A lower bound worked in full for H₂Br⁺ with H1–Br–H2 at 135°, (4e, 4o)

The model geometry is C2v, with these bond lengths in Å: each Br–H 1.45. Angle: H1–Br–H2 93°. From there the angle H1–Br–H2 is set to 135°. H is the Coulomb Hamiltonian of 4 electrons in the 4 natural orbitals of a ¹A₁ CASSCF/cc-pVDZ solution, with 16 inner orbitals (8 a₁, 1 a₂, 4 b₁, 3 b₂) kept full.

Orbitals (C2v labels; main atomic weights):
1 (a₁): σ(Br–H); Br 4p 67%, H 1s 26%
2 (b₂): σ(Br–H); Br 4p 58%, H 1s 39%
3 (a₁): σ*(Br–H); H 1s 61%, Br 4p 18%, non-valence 10%
4 (b₂): σ*(Br–H); H 1s 55%, Br 4p 41%

With E_pq = Σ_σ a†_pσ a_qσ, and leaving out the constant energy of the nuclei and inner orbitals, H = Σ h_pq E_pq + ½ Σ (pq|rs)(E_pq E_rs − δ_qr E_ps). The integrals below, rounded to whole millihartrees (mEh), define this finite model, whose lower bounds say nothing about the continuum. Those not related to them by permutation symmetry are zero.
h₁₁ = −2158, h₂₂ = −2217, h₃₃ = −1713, h₄₄ = −1424, h₁₃ = −116, h₂₄ = −80
(11|11) = 465, (22|22) = 471, (33|33) = 498, (44|44) = 471, (11|22) = 433, (11|33) = 451, (11|44) = 416, (22|33) = 454, (22|44) = 454, (33|44) = 450
(12|12) = 96, (13|13) = 88, (14|14) = 48, (23|23) = 102, (24|24) = 91, (34|34) = 128
(11|13) = 50, (11|24) = 13, (12|14) = −43, (12|23) = −77, (12|34) = 96, (13|22) = −9, (13|24) = 59, (13|33) = 2, (13|44) = −22, (14|23) = 65, (14|34) = −67, (22|24) = 2, (23|34) = −103, (24|33) = −39, (24|44) = −6

Enclose its lowest singlet energy E by a trial state and a certificate short enough to check.

Energy bounds are rounded outwards (lower ones down, upper ones up), and floors on eigenvalues and the certificate's constant are rounded down. Gaps come from the printed energies.

The determinant Φ with occupations |2200⟩ has E₀ = 2h₁₁ + 2h₂₂ + (11|11) + (22|22) + 4(11|22) − 2(12|12) = −6274. These orthogonal functions have its spin:
E₃₂²Φ/2, with coupling to Φ (23|23) = 102, lies −2h₂₂ + 2h₃₃ − (22|22) + (33|33) − 4(11|22) + 4(11|33) + 2(12|12) − 2(13|13) = 1123 above it
E₃₁²Φ/2, with coupling to Φ (13|13) = 88, lies −2h₁₁ + 2h₃₃ − (11|11) + (33|33) − 4(11|22) + 4(22|33) + 2(12|12) − 2(23|23) = 995 above it
E₃₂E₄₁Φ, with squared norm 4 and coupling to Φ −2(13|24) + 4(14|23) = 142
E₄₂²Φ/2, with coupling to Φ (24|24) = 91
On Φ and these, H − E₀ has the lower triangle [0; 102, 1123; 88, 96, 995; 142, 68, −310, 5474; 91, 128, 0, −310, 1614]. The coefficients 1, −0.07, −0.09, −0.03, −0.06 give E ≤ −6274 − 25.4804/1.0202 ≤ −6298.97. Full CI, which is numerically exact, gives E ≤ −6310.396, so the correlation energy E₀ − E is 36.396 mEh.

On 4 electrons, H is a sum over pairs of K = (h + h′)/3 + v, where h and h′ act on the pair's two electrons and v is their repulsion. A singlet has on average 3 singlet and 3 triplet pairs. Each costs at least K's lowest eigenvalue for its spin (the D condition). The normalized pair 11 has 2×(−2158)/3 + 465 = −973.7, and 12 has (−2158 − 2217)/3 + 433 ± 96. Here are K's blocks, as rounded lower triangles, each with a floor on its eigenvalues that was proved by exact elimination.
Singlet 11, 13, 22, 24, 33, 44: [−973.7; 16.0, −751.3; 96.0, −108.9, −1007.0; −60.8, 161.0, −34.9, −668.7; 88.0, −51.9, 102.0, −145.7, −644.0; 48.0, −94.8, 91.0, −46.2, 128.0, −478.3] ≥ −1121.9
Singlet 12, 14, 23, 34: [−929.3; −56.7, −730.0; −124.7, 155.0, −754.0; 124.0, −127.7, −168.7, −467.7] ≥ −999.6
Triplet 12, 14, 23, 34: [−1121.3; 29.3, −826.0; −29.3, 37.0, −958.0; −6.0, 6.3, −37.3, −723.7] ≥ −1131.1
Triplet 13, 24: [−927.3; 31.0, −850.7] ≥ −938.3
So E ≥ −3×1121.9 − 3×1131.1 = −6759.0, a gap of 1233% of the correlation energy.

Holes give the Q condition. The full shell has the Fock elements F₁₁ = −2158 + 465 + 2×433 − 96 + 2×451 − 88 + 2×416 − 48 = 675, F₂₂ = −2217 + 471 + 2×433 − 96 + 2×454 − 102 + 2×454 − 91 = 647, F₃₃ = −1713 + 498 + 2×451 − 88 + 2×454 − 102 + 2×450 − 128 = 1177, F₄₄ = −1424 + 471 + 2×416 − 48 + 2×454 − 91 + 2×450 − 128 = 1420, F₁₃ = 18 and F₂₄ = 10, and the energy tr(h + F) = −3593. Its 4 holes have −F for h and the same repulsion, and form 3 singlet and 3 triplet pairs.
Singlet 11, 13, 22, 24, 33, 44: [15.0; 62.2, −78.3; 96.0, −108.9, 39.7; −60.8, 161.0, −1.9, −144.0; 88.0, −5.7, 102.0, −145.7, −286.7; 48.0, −94.8, 91.0, −13.2, 128.0, −475.7] ≥ −573.5
Singlet 12, 14, 23, 34: [88.3; −33.3, −234.3; −92.0, 155.0, −52.0; 124.0, −95.0, −145.3, −287.7] ≥ −379.1
Triplet 12, 14, 23, 34: [−103.7; 52.7, −330.3; −62.0, 37.0, −256.0; −6.0, 39.0, −60.7, −543.7] ≥ −566.9
Triplet 13, 24: [−254.3; 31.0, −326.0] ≥ −337.6
So E ≥ −3593 − 3×573.5 − 3×566.9 = −7014.2, a gap of 1934%.

Subtracting squares first does better. Let γ_pq = ⟨E_pq⟩ and Γ_pq,rs = Σ_στ ⟨a†_pσ a†_qτ a_sτ a_rσ⟩ = Γ_qp,sr = Γ_rs,pq in a real state, so that ⟨H⟩ = Σ h_pq γ_pq + ½ Σ (pr|qs) Γ_pq,rs. ‖B‖² is ⟨B†B⟩ summed over any spin components, P†_pq = a†_p↑a†_q↓ + a†_q↑a†_p↓ (one term if p = q), and σ_pq = a†_p σ a_q with Pauli's matrices.
s₁ = ‖P†₂₃ − 0.58P†₁₂ + 0.53P†₁₄ − 0.06P†₃₄‖² = 3.2418 − 0.6173γ₁₁ − 1.3364γ₂₂ − 1.0036γ₃₃ − 0.2845γ₄₄ + 1.2236γ₁₃ + 0.7348γ₂₄ + 0.3364Γ₁₂,₁₂ + 0.3364Γ₁₂,₂₁ + 0.2809Γ₁₄,₁₄ + 0.2809Γ₁₄,₄₁ + Γ₂₃,₂₃ + Γ₂₃,₃₂ + 0.0036Γ₃₄,₃₄ + 0.0036Γ₃₄,₄₃ − 0.6148Γ₁₂,₁₄ − 1.16Γ₁₂,₂₃ − 1.16Γ₁₂,₃₂ + 0.0696Γ₁₂,₃₄ − 0.6148Γ₁₂,₄₁ + 0.0696Γ₁₂,₄₃ + 1.06Γ₁₄,₂₃ + 1.06Γ₁₄,₃₂ − 0.0636Γ₁₄,₃₄ − 0.0636Γ₁₄,₄₃ − 0.12Γ₂₃,₃₄ − 0.12Γ₂₃,₄₃
s₂ = ‖P†₂₂ + 0.92P†₁₁ + 0.19P†₃₃ + 0.11P†₄₄‖² = 1.8946 − 0.8464γ₁₁ − γ₂₂ − 0.0361γ₃₃ − 0.0121γ₄₄ + 0.4232Γ₁₁,₁₁ + 0.5Γ₂₂,₂₂ + 0.01805Γ₃₃,₃₃ + 0.00605Γ₄₄,₄₄ + 0.92Γ₁₁,₂₂ + 0.1748Γ₁₁,₃₃ + 0.1012Γ₁₁,₄₄ + 0.19Γ₂₂,₃₃ + 0.11Γ₂₂,₄₄ + 0.0209Γ₃₃,₄₄
s₃ = ‖P†₁₂ + 0.45P†₂₃ + 0.26P†₁₄ + 0.09P†₃₄‖² = 2.5564 − 1.0676γ₁₁ − 1.2025γ₂₂ − 0.2106γ₃₃ − 0.0757γ₄₄ − 0.9468γ₁₃ − 0.601γ₂₄ + Γ₁₂,₁₂ + Γ₁₂,₂₁ + 0.0676Γ₁₄,₁₄ + 0.0676Γ₁₄,₄₁ + 0.2025Γ₂₃,₂₃ + 0.2025Γ₂₃,₃₂ + 0.0081Γ₃₄,₃₄ + 0.0081Γ₃₄,₄₃ + 0.52Γ₁₂,₁₄ + 0.9Γ₁₂,₂₃ + 0.9Γ₁₂,₃₂ + 0.18Γ₁₂,₃₄ + 0.52Γ₁₂,₄₁ + 0.18Γ₁₂,₄₃ + 0.234Γ₁₄,₂₃ + 0.234Γ₁₄,₃₂ + 0.0468Γ₁₄,₃₄ + 0.0468Γ₁₄,₄₃ + 0.081Γ₂₃,₃₄ + 0.081Γ₂₃,₄₃
s₄ = ‖P†₁₃ + 0.61P†₂₄ − 0.55P†₂₂ − 0.05P†₃₃‖² = 3.0492 − γ₁₁ − 0.6746γ₂₂ − 1.0025γ₃₃ − 0.3721γ₄₄ + 0.1γ₁₃ + 0.671γ₂₄ + Γ₁₃,₁₃ + Γ₁₃,₃₁ + 0.15125Γ₂₂,₂₂ + 0.3721Γ₂₄,₂₄ + 0.3721Γ₂₄,₄₂ + 0.00125Γ₃₃,₃₃ − 1.1Γ₁₃,₂₂ + 1.22Γ₁₃,₂₄ − 0.1Γ₁₃,₃₃ + 1.22Γ₁₃,₄₂ − 0.671Γ₂₂,₂₄ + 0.0275Γ₂₂,₃₃ − 0.061Γ₂₄,₃₃
s₅ = ‖P†₁₁ − 0.85P†₂₄ − 0.29P†₁₃ + 0.11P†₃₃‖² = 2.6253 − 1.0841γ₁₁ − 0.7225γ₂₂ − 0.0962γ₃₃ − 0.7225γ₄₄ + 0.6438γ₁₃ + 0.5Γ₁₁,₁₁ + 0.0841Γ₁₃,₁₃ + 0.0841Γ₁₃,₃₁ + 0.7225Γ₂₄,₂₄ + 0.7225Γ₂₄,₄₂ + 0.00605Γ₃₃,₃₃ − 0.58Γ₁₁,₁₃ − 1.7Γ₁₁,₂₄ + 0.11Γ₁₁,₃₃ + 0.493Γ₁₃,₂₄ − 0.0638Γ₁₃,₃₃ + 0.493Γ₁₃,₄₂ − 0.187Γ₂₄,₃₃
s₆ = ‖σ₂₃ + 0.55σ₁₄ − 0.11σ₃₂ − 0.06σ₄₁‖² = 0.0108γ₁₁ + 0.0363γ₂₂ + 3γ₃₃ + 0.9075γ₄₄ − 0.6122Γ₁₄,₁₄ − 0.3061Γ₁₄,₄₁ − 2.0242Γ₂₃,₂₃ − 1.0121Γ₂₃,₃₂ + 0.198Γ₁₁,₄₄ + 0.482Γ₁₂,₃₄ + 0.241Γ₁₂,₄₃ − 2.2264Γ₁₃,₂₄ − 1.1132Γ₁₃,₄₂ + 0.66Γ₂₂,₃₃
s₇ = ‖σ₂₄ + 0.96σ₁₃ − 0.16σ₃₁ − 0.13σ₄₂‖² = 0.0768γ₁₁ + 0.0507γ₂₂ + 2.7648γ₃₃ + 3γ₄₄ − 1.8944Γ₁₃,₁₃ − 0.9472Γ₁₃,₃₁ − 2.0338Γ₂₄,₂₄ − 1.0169Γ₂₄,₄₂ + 0.9216Γ₁₁,₃₃ + 0.5696Γ₁₂,₃₄ + 1.1392Γ₁₂,₄₃ − 3.9232Γ₁₄,₂₃ − 1.9616Γ₁₄,₃₂ + 0.78Γ₂₂,₄₄

In ⟨H⟩ − 154.1s₁ − 101s₂ − 43.8s₃ − 120s₄ − 35s₅ − 89.2s₆ − 56.2s₇, these coefficients change:
constant: −3.2418×154.1 − 1.8946×101 − 2.5564×43.8 − 3.0492×120 − 2.6253×35 ≥ −1260.68
γ₁₁: −2158 + 0.6173×154.1 + 0.8464×101 + 1.0676×43.8 + 120 + 1.0841×35 − 0.0108×89.2 − 0.0768×56.2 ≈ −1777.96
γ₂₂: −2217 + 1.3364×154.1 + 101 + 1.2025×43.8 + 0.6746×120 + 0.7225×35 − 0.0363×89.2 − 0.0507×56.2 ≈ −1757.24
γ₃₃: −1713 + 1.0036×154.1 + 0.0361×101 + 0.2106×43.8 + 1.0025×120 + 0.0962×35 − 3×89.2 − 2.7648×56.2 ≈ −1844.79
γ₄₄: −1424 + 0.2845×154.1 + 0.0121×101 + 0.0757×43.8 + 0.3721×120 + 0.7225×35 − 0.9075×89.2 − 3×56.2 ≈ −1555.23
γ₁₃: −232 − 1.2236×154.1 + 0.9468×43.8 − 0.1×120 − 0.6438×35 ≈ −413.62
γ₂₄: −160 − 0.7348×154.1 + 0.601×43.8 − 0.671×120 ≈ −327.43
Γ₁₁,₁₁: 232.5 − 0.4232×101 − 0.5×35 ≈ 172.26
Γ₁₂,₁₂: 433 − 0.3364×154.1 − 43.8 ≈ 337.36
Γ₁₂,₂₁: 96 − 0.3364×154.1 − 43.8 ≈ 0.36
Γ₁₃,₁₃: 451 − 120 − 0.0841×35 + 1.8944×56.2 ≈ 434.52
Γ₁₃,₃₁: 88 − 120 − 0.0841×35 + 0.9472×56.2 ≈ 18.29
Γ₁₄,₁₄: 416 − 0.2809×154.1 − 0.0676×43.8 + 0.6122×89.2 ≈ 424.36
Γ₁₄,₄₁: 48 − 0.2809×154.1 − 0.0676×43.8 + 0.3061×89.2 ≈ 29.06
Γ₂₂,₂₂: 235.5 − 0.5×101 − 0.15125×120 = 166.85
Γ₂₃,₂₃: 454 − 154.1 − 0.2025×43.8 + 2.0242×89.2 ≈ 471.59
Γ₂₃,₃₂: 102 − 154.1 − 0.2025×43.8 + 1.0121×89.2 ≈ 29.31
Γ₂₄,₂₄: 454 − 0.3721×120 − 0.7225×35 + 2.0338×56.2 ≈ 498.36
Γ₂₄,₄₂: 91 − 0.3721×120 − 0.7225×35 + 1.0169×56.2 ≈ 78.21
Γ₃₃,₃₃: 249 − 0.01805×101 − 0.00125×120 − 0.00605×35 ≈ 246.82
Γ₃₄,₃₄: 450 − 0.0036×154.1 − 0.0081×43.8 ≈ 449.09
Γ₃₄,₄₃: 128 − 0.0036×154.1 − 0.0081×43.8 ≈ 127.09
Γ₄₄,₄₄: 235.5 − 0.00605×101 ≈ 234.89
Γ₁₁,₁₃: 100 + 0.58×35 = 120.3
Γ₁₁,₂₂: 96 − 0.92×101 = 3.08
Γ₁₁,₂₄: −86 + 1.7×35 = −26.5
Γ₁₁,₃₃: 88 − 0.1748×101 − 0.11×35 − 0.9216×56.2 ≈ 14.7
Γ₁₁,₄₄: 48 − 0.1012×101 − 0.198×89.2 ≈ 20.12
Γ₁₂,₁₄: 26 + 0.6148×154.1 − 0.52×43.8 ≈ 97.96
Γ₁₂,₂₃: −154 + 1.16×154.1 − 0.9×43.8 ≈ −14.66
Γ₁₂,₃₂: −18 + 1.16×154.1 − 0.9×43.8 ≈ 121.34
Γ₁₂,₃₄: 118 − 0.0696×154.1 − 0.18×43.8 − 0.482×89.2 − 0.5696×56.2 ≈ 24.38
Γ₁₂,₄₁: −86 + 0.6148×154.1 − 0.52×43.8 ≈ −14.04
Γ₁₂,₄₃: 130 − 0.0696×154.1 − 0.18×43.8 − 0.241×89.2 − 1.1392×56.2 ≈ 25.87
Γ₁₃,₂₂: −154 + 1.1×120 = −22
Γ₁₃,₂₄: 192 − 1.22×120 − 0.493×35 + 2.2264×89.2 ≈ 226.94
Γ₁₃,₃₃: 4 + 0.1×120 + 0.0638×35 ≈ 18.23
Γ₁₃,₄₂: 130 − 1.22×120 − 0.493×35 + 1.1132×89.2 ≈ 65.64
Γ₁₄,₂₃: 192 − 1.06×154.1 − 0.234×43.8 + 3.9232×56.2 ≈ 238.89
Γ₁₄,₃₂: 118 − 1.06×154.1 − 0.234×43.8 + 1.9616×56.2 ≈ 54.65
Γ₁₄,₃₄: −44 + 0.0636×154.1 − 0.0468×43.8 ≈ −36.25
Γ₁₄,₄₃: −134 + 0.0636×154.1 − 0.0468×43.8 ≈ −126.25
Γ₂₂,₂₄: 4 + 0.671×120 = 84.52
Γ₂₂,₃₃: 102 − 0.19×101 − 0.0275×120 − 0.66×89.2 ≈ 20.64
Γ₂₂,₄₄: 91 − 0.11×101 − 0.78×56.2 ≈ 36.05
Γ₂₃,₃₄: −206 + 0.12×154.1 − 0.081×43.8 ≈ −191.06
Γ₂₃,₄₃: −78 + 0.12×154.1 − 0.081×43.8 ≈ −63.06
Γ₂₄,₃₃: −206 + 0.061×120 + 0.187×35 ≈ −192.14
Γ₃₃,₄₄: 128 − 0.0209×101 ≈ 125.89
Sharing each, unrounded, among its equal moments gives new integrals, and a new K.
Singlet 11, 13, 22, 24, 33, 44: [−840.79; −12.43, −754.77; 3.08, −15.56, −837.79; −18.74, 146.29, −17.41, −527.59; 14.70, −84.60, 20.64, −135.86, −736.23; 20.12, −94.75, 36.05, −85.66, 125.89, −567.04] ≥ −842.93
Singlet 12, 14, 23, 34: [−840.68; −12.61, −657.65; −15.60, 146.77, −699.78; 25.13, −150.19, −181.63, −557.16] ≥ −842.90
Triplet 12, 14, 23, 34: [−841.40; 1.43, −715.76; 0.94, 92.12, −758.40; −0.74, −23.94, −9.43, −811.34] ≥ −841.43
Triplet 13, 24: [−791.35; 80.65, −684.01] ≥ −834.56
So E ≥ −1260.68 − 3×842.93 − 3×841.43 = −6313.76, a gap of 9.2%, and with the short trial state −6313.76 ≤ E ≤ −6298.97.

What each square buys, with the weights optimized afresh each time:
square | E ≥ with those up to it | E ≥ with all but it
s₁ | −6577 | −6509.7
s₂ | −6443.5 | −6491.7
s₃ | −6390.3 | −6391.8
s₄ | −6377.7 | −6371.4
s₅ | −6352.8 | −6342.0
s₆ | −6343.9 | −6352.8
s₇ | −6313.5 | −6343.9

A semidefinite program over all squares of aa, a†a† and a†a (DQG) certifies −6310.893 (a gap of 1.4%, in 0.02 s). Adding T1 and T2′, the sums of two squares of cubic operators whose three-electron terms cancel, gives −6310.397 (exact but for rounding).